Eleven impenetrable particles of unequal masses

Point particles of masses 6, 6, 2, 6, 2, 3, 3, 2, 4, 6 and 6 keep that order in a hard box of length 1. H = −Σ(1/mᵢ)∂ᵢ², and ψ vanishes at every contact, so this is a billiard in an 11-simplex. Bound its ground energy E, in units of π².

Bounds are rounded outwards (lower ones down, upper ones up). Percentages come from the printed bounds.

Equal masses m are free fermions with E = 506/m, and adding mass lowers E, so 253/3 ≤ E ≤ 253.

Let s₀, …, s₁₁ be the gaps. Their product φ is positive, and its local energy Hφ/φ, whose minimum is a lower bound (Barta), is 1/(3s₀s₁) + 1/(3s₁s₂) + 1/(s₂s₃) + 1/(3s₃s₄) + 1/(s₄s₅) + 2/(3s₅s₆) + 2/(3s₆s₇) + 1/(s₇s₈) + 1/(2s₈s₉) + 1/(3s₉s₁₀) + 1/(3s₁₀s₁₁). Apply AM–GM with the weights (6, 3, 8, 3, 7, 5, 5, 7, 5, 4, 6)/59. The resulting monomial is least at s = (6, 9, 11, 11, 10, 12, 10, 12, 12, 9, 10, 6)/118, so π²E ≥ 8×59³/(6¹²·9¹⁸·10³⁰·11²²·12³⁶·14¹⁴·15¹⁰·16⁸·18⁶·20⁵·24⁴·36¹²)^(1/59), or E ≥ 85.91.

Dropping the kinetic energy of every (k + 1)-th particle turns it into a wall that may stand anywhere. A block between walls costs e/length², and by Hölder the blocks together cost at least (Σ∛e)³. Unequal blocks are triangles and tetrahedra, certified by finite elements. Their e and all cube roots are rounded down.

k | frozen particles | blocks' masses and e | cost
1 | 1, 3, 5, 7, 9, 11 | (6) 1/6; (6) 1/6; (3) 1/3; (2) 1/2; (6) 1/6 | (0.550 + 0.550 + 0.693 + 0.793 + 0.550)³ ≥ 30.84
1 | 2, 4, 6, 8, 10 | (6) 1/6; (2) 1/2; (2) 1/2; (3) 1/3; (4) 1/4; (6) 1/6 | (0.550 + 0.793 + 0.793 + 0.693 + 0.629 + 0.550)³ ≥ 64.38
2 | 1, 4, 7, 10 | (6, 2) 1.555; (2, 3) 2.062; (2, 4) 1.821; (6) 1/6 | (1.158 + 1.272 + 1.221 + 0.550)³ ≥ 74.14
2 | 2, 5, 8, 11 | (6) 1/6; (2, 6) 1.555; (3, 3) 5/3; (4, 6) 1.031 | (0.550 + 1.158 + 1.185 + 1.010)³ ≥ 59.45
2 | 3, 6, 9 | (6, 6) 5/6; (6, 2) 1.555; (3, 2) 2.062; (6, 6) 5/6 | (0.941 + 1.158 + 1.272 + 0.941)³ ≥ 80.17
3 | 1, 5, 9 | (6, 2, 6) 3.514; (3, 3, 2) 5.427; (6, 6) 5/6 | (1.520 + 1.757 + 0.941)³ ≥ 75.04
3 | 2, 6, 10 | (6) 1/6; (2, 6, 2) 5.418; (3, 2, 4) 4.873; (6) 1/6 | (0.550 + 1.756 + 1.695 + 0.550)³ ≥ 94.25
3 | 3, 7, 11 | (6, 6) 5/6; (6, 2, 3) 4.358; (2, 4, 6) 4.058 | (0.941 + 1.633 + 1.595)³ ≥ 72.45
3 | 4, 8 | (6, 6, 2) 3.665; (2, 3, 3) 5.427; (4, 6, 6) 2.713 | (1.541 + 1.757 + 1.394)³ ≥ 103.2

Each particle moves in k of its k + 1 rows, so E ≥ 30.84 + 64.38 ≥ 95.22, E ≥ (74.14 + 59.45 + 80.17)/2 ≥ 106.8 and E ≥ (75.04 + 94.25 + 72.45 + 103.2)/3 ≥ 114.9. From above, try Πsᵃ, with a power a for each gap.

gap | adjacent Σ1/m | a | Σ(1/m)/(2a − 1) | mean s
s₀ | 1/6 | 1 | 1/6 | 3/45.5 = 0.066
s₁ | 1/6 + 1/6 = 1/3 | 5/4 | 2/9 | 3.5/45.5 = 0.077
s₂ | 1/6 + 1/2 = 2/3 | 3/2 | 1/3 | 4/45.5 = 0.088
s₃ | 1/2 + 1/6 = 2/3 | 3/2 | 1/3 | 4/45.5 = 0.088
s₄ | 1/6 + 1/2 = 2/3 | 3/2 | 1/3 | 4/45.5 = 0.088
s₅ | 1/2 + 1/3 = 5/6 | 7/4 | 1/3 | 4.5/45.5 = 0.099
s₆ | 1/3 + 1/3 = 2/3 | 3/2 | 1/3 | 4/45.5 = 0.088
s₇ | 1/3 + 1/2 = 5/6 | 7/4 | 1/3 | 4.5/45.5 = 0.099
s₈ | 1/2 + 1/4 = 3/4 | 3/2 | 3/8 | 4/45.5 = 0.088
s₉ | 1/4 + 1/6 = 5/12 | 5/4 | 5/18 | 3.5/45.5 = 0.077
s₁₀ | 1/6 + 1/6 = 1/3 | 5/4 | 2/9 | 3.5/45.5 = 0.077
s₁₁ | 1/6 | 1 | 1/6 | 3/45.5 = 0.066

With Σ(2a + 1) = 45.5 and the fourth column's sum, Dirichlet's integral gives π²E ≤ 44.5×43.5×(247/72)/4. A polynomial factor improves on it:

degree | terms | E ≤ | excess over 114.9 | time
0 | 1 | 168.3 | 46% | 5 ms
1 | 12 | 166.2 | 45% | 6 ms
2 | 78 | 154.0 | 34% | 10 ms
3 | 364 | 150.1 | 31% | 0.3 s

So 114.9 ≤ E ≤ 150.1, where the lower bound is that of k = 3. The last trial state has the mean gaps (0.059, 0.073, 0.090, 0.091, 0.091, 0.100, 0.092, 0.100, 0.094, 0.078, 0.073, 0.059).